Anticommuting sets for an Ising–XXZ model on a graph of seven sites and nine bonds

Each site has a spin ½ with Pauli matrices X, Y, Z, and a string is a product of these. Enclose the lowest eigenvalue E₀ of
  (a) H = Z₁Z₂ + Z₂Z₃ + Z₂Z₄ + Z₂Z₅ + Z₃Z₄ + Z₃Z₅ + Z₄Z₅ + Z₄Z₆ + Z₅Z₇ + 2X₁X₂ + 2Y₁Y₂ + 2X₃X₅ + 2Y₃Y₅
  (b) H = −4Z₁Z₂ − Z₂Z₃ − 4Z₂Z₄ − 4Z₂Z₅ − Z₃Z₄ − Z₃Z₅ − 4Z₄Z₅ − 4Z₄Z₆ − 4Z₅Z₇ + X₂X₅ + Y₂Y₅ + 2X₃X₄ + 2Y₃Y₄

Bounds are rounded outwards (lower ones down, upper ones up). Percentages come from the rounded numbers as printed.

(a) Giving each term its own lowest eigenvalue, E₀ ≥ −17. These terms anticommute:
  Z₂Z₃ with X₁X₂, Y₁Y₂, X₃X₅, Y₃Y₅
  Z₂Z₄ with X₁X₂, Y₁Y₂
  Z₂Z₅ with X₁X₂, Y₁Y₂, X₃X₅, Y₃Y₅
  Z₃Z₄ with X₃X₅, Y₃Y₅
  Z₄Z₅ with X₃X₅, Y₃Y₅
  Z₅Z₇ with X₃X₅, Y₃Y₅
A sum Σ aP of mutually anticommuting strings squares to Σ a², so it is at least −√(Σ a²). Splitting the terms into such groups,
  2X₁X₂ + Z₂Z₃ ≥ −√(4 + 1) = −√5
  2Y₁Y₂ + Z₂Z₄ ≥ −√(4 + 1) = −√5
  2X₃X₅ + Z₂Z₅ ≥ −√(4 + 1) = −√5
  2Y₃Y₅ + Z₅Z₇ ≥ −√(4 + 1) = −√5
  Z₁Z₂ + Z₃Z₄ + Z₃Z₅ + Z₄Z₅ + Z₄Z₆ ≥ −5 (term by term)
and E₀ ≥ −5 − 4√5 ≥ −13.9443.

Putting a = ⟨P⟩ gives Σ⟨P⟩² ≤ 1 on any such set. These inequalities can be added with weights, even where the sets overlap. The weighted sets
  1 × {Z₁Z₂}
  2 × {Z₂Z₃, Y₁Y₂}
  1 × {Z₂Z₄, X₁X₂}
  1 × {Z₂Z₄, Y₁Y₂}
  2 × {Z₃Z₄, X₃X₅}
  2 × {Z₂Z₅, X₁X₂}
  1 × {Z₃Z₅}
  1 × {Z₄Z₅, X₃X₅}
  1 × {Z₄Z₅, Y₃Y₅}
  1 × {Z₄Z₆}
  2 × {Z₅Z₇, Y₃Y₅}
add up to ⟨Z₁Z₂⟩² + 2⟨Z₂Z₃⟩² + 2⟨Z₂Z₄⟩² + 2⟨Z₂Z₅⟩² + 2⟨Z₃Z₄⟩² + ⟨Z₃Z₅⟩² + 2⟨Z₄Z₅⟩² + ⟨Z₄Z₆⟩² + 2⟨Z₅Z₇⟩² + 3⟨X₁X₂⟩² + 3⟨Y₁Y₂⟩² + 3⟨X₃X₅⟩² + 3⟨Y₃Y₅⟩² ≤ 15. By Cauchy–Schwarz, with each squared coupling divided by its coefficient in that sum,
  ⟨H⟩² ≤ 15·(1 + 1/2 + 1/2 + 1/2 + 1/2 + 1 + 1/2 + 1 + 1/2 + 4/3 + 4/3 + 4/3 + 4/3) = 170,
so E₀ ≥ −√170 ≥ −13.0385.

For an upper bound, take these blocks side by side (unnormalized, with Z = 1 on ↑):
  3|↑↓⟩ − 4|↓↑⟩ on sites 1 and 2, with ⟨Z₂⟩ = 7/25, ⟨X₁X₂⟩ = ⟨Y₁Y₂⟩ = −24/25, ⟨Z₁Z₂⟩ = −1
  4|↑↓⟩ − 3|↓↑⟩ on sites 3 and 5, with ⟨Z₃⟩ = 7/25, ⟨Z₅⟩ = −7/25, ⟨X₃X₅⟩ = ⟨Y₃Y₅⟩ = −24/25, ⟨Z₃Z₅⟩ = −1
  |↓↑⟩ on sites 4 and 6, with ⟨Z₄⟩ = ⟨Z₄Z₆⟩ = −1
  |↑⟩ on site 7, with ⟨Z₇⟩ = 1
A term's mean is the product of its parts' means in the blocks. This gives ⟨H⟩ = −1 + (7/25)·(7/25) + (7/25)·(−1) + (7/25)·(−7/25) + (7/25)·(−1) − 1 + (−1)·(−7/25) − 1 − 7/25 + 2·(−24/25) + 2·(−24/25) + 2·(−24/25) + 2·(−24/25) = −11.24.

Hence −13.0385 ≤ E₀ ≤ −11.24, a gap of 16% of the trial energy's depth below the spectrum's mean (at 0). Numerically (uncertified) E₀ ≈ −11.2462, so the lower bound has over 99% of the slack.

(b) Term by term, E₀ ≥ −33. These terms anticommute:
  Z₁Z₂ with X₂X₅, Y₂Y₅
  Z₂Z₃ with X₂X₅, Y₂Y₅, X₃X₄, Y₃Y₄
  Z₂Z₄ with X₂X₅, Y₂Y₅, X₃X₄, Y₃Y₄
  Z₃Z₅ with X₂X₅, Y₂Y₅, X₃X₄, Y₃Y₄
  Z₄Z₅ with X₂X₅, Y₂Y₅, X₃X₄, Y₃Y₄
  Z₄Z₆ with X₃X₄, Y₃Y₄
  Z₅Z₇ with X₂X₅, Y₂Y₅
Grouping the terms,
  2X₃X₄ − 4Z₄Z₅ ≥ −√(4 + 16) = −2√5
  −4Z₂Z₄ + Y₂Y₅ ≥ −√(16 + 1) = −√17
  2Y₃Y₄ − 4Z₄Z₆ ≥ −√(4 + 16) = −2√5
  X₂X₅ − 4Z₅Z₇ ≥ −√(1 + 16) = −√17
  −4Z₁Z₂ − Z₂Z₃ − Z₃Z₄ − 4Z₂Z₅ − Z₃Z₅ ≥ −11 (term by term)
and E₀ ≥ −11 − 4√5 − 2√17 ≥ −28.1905.

The weighted sets
  1 × {Z₂Z₃, X₃X₄}
  4 × {Z₂Z₄, X₃X₄}
  1 × {Z₃Z₄}
  4 × {Z₁Z₂, X₂X₅}
  4 × {Z₂Z₅}
  1 × {Z₃Z₅, X₃X₄}
  1 × {Z₄Z₅, X₃X₄}
  3 × {Z₄Z₅, Y₃Y₄}
  4 × {Z₄Z₆, Y₃Y₄}
  4 × {Z₅Z₇, Y₂Y₅}
add up to 4⟨Z₁Z₂⟩² + ⟨Z₂Z₃⟩² + 4⟨Z₂Z₄⟩² + 4⟨Z₂Z₅⟩² + ⟨Z₃Z₄⟩² + ⟨Z₃Z₅⟩² + 4⟨Z₄Z₅⟩² + 4⟨Z₄Z₆⟩² + 4⟨Z₅Z₇⟩² + 4⟨X₂X₅⟩² + 4⟨Y₂Y₅⟩² + 7⟨X₃X₄⟩² + 7⟨Y₃Y₄⟩² ≤ 27. By Cauchy–Schwarz,
  ⟨H⟩² ≤ 27·(16/4 + 1 + 16/4 + 16/4 + 1 + 1 + 16/4 + 16/4 + 16/4 + 1/4 + 1/4 + 4/7 + 4/7) = 10827/14,
so E₀ ≥ −27.8093.

For an upper bound, take the uniform mixture with Z₁Z₂ = Z₂Z₃ = Z₂Z₅ = Z₄Z₅ = Z₄Z₆ = Z₅Z₇ = 1. Only products of the fixed strings have nonzero means, so ⟨Z₂Z₄⟩ = ⟨Z₃Z₄⟩ = ⟨Z₃Z₅⟩ = 1, ⟨X₂X₅⟩ = ⟨Y₂Y₅⟩ = ⟨X₃X₄⟩ = ⟨Y₃Y₄⟩ = 0. This gives ⟨H⟩ = −4 − 1 − 4 − 4 − 1 − 1 − 4 − 4 − 4 = −27.

Hence −27.8093 ≤ E₀ ≤ −27, a gap of 3.0% of the trial energy's depth below the spectrum's mean (at 0). Numerically E₀ ≈ −27.0000, so the lower bound has all of the slack.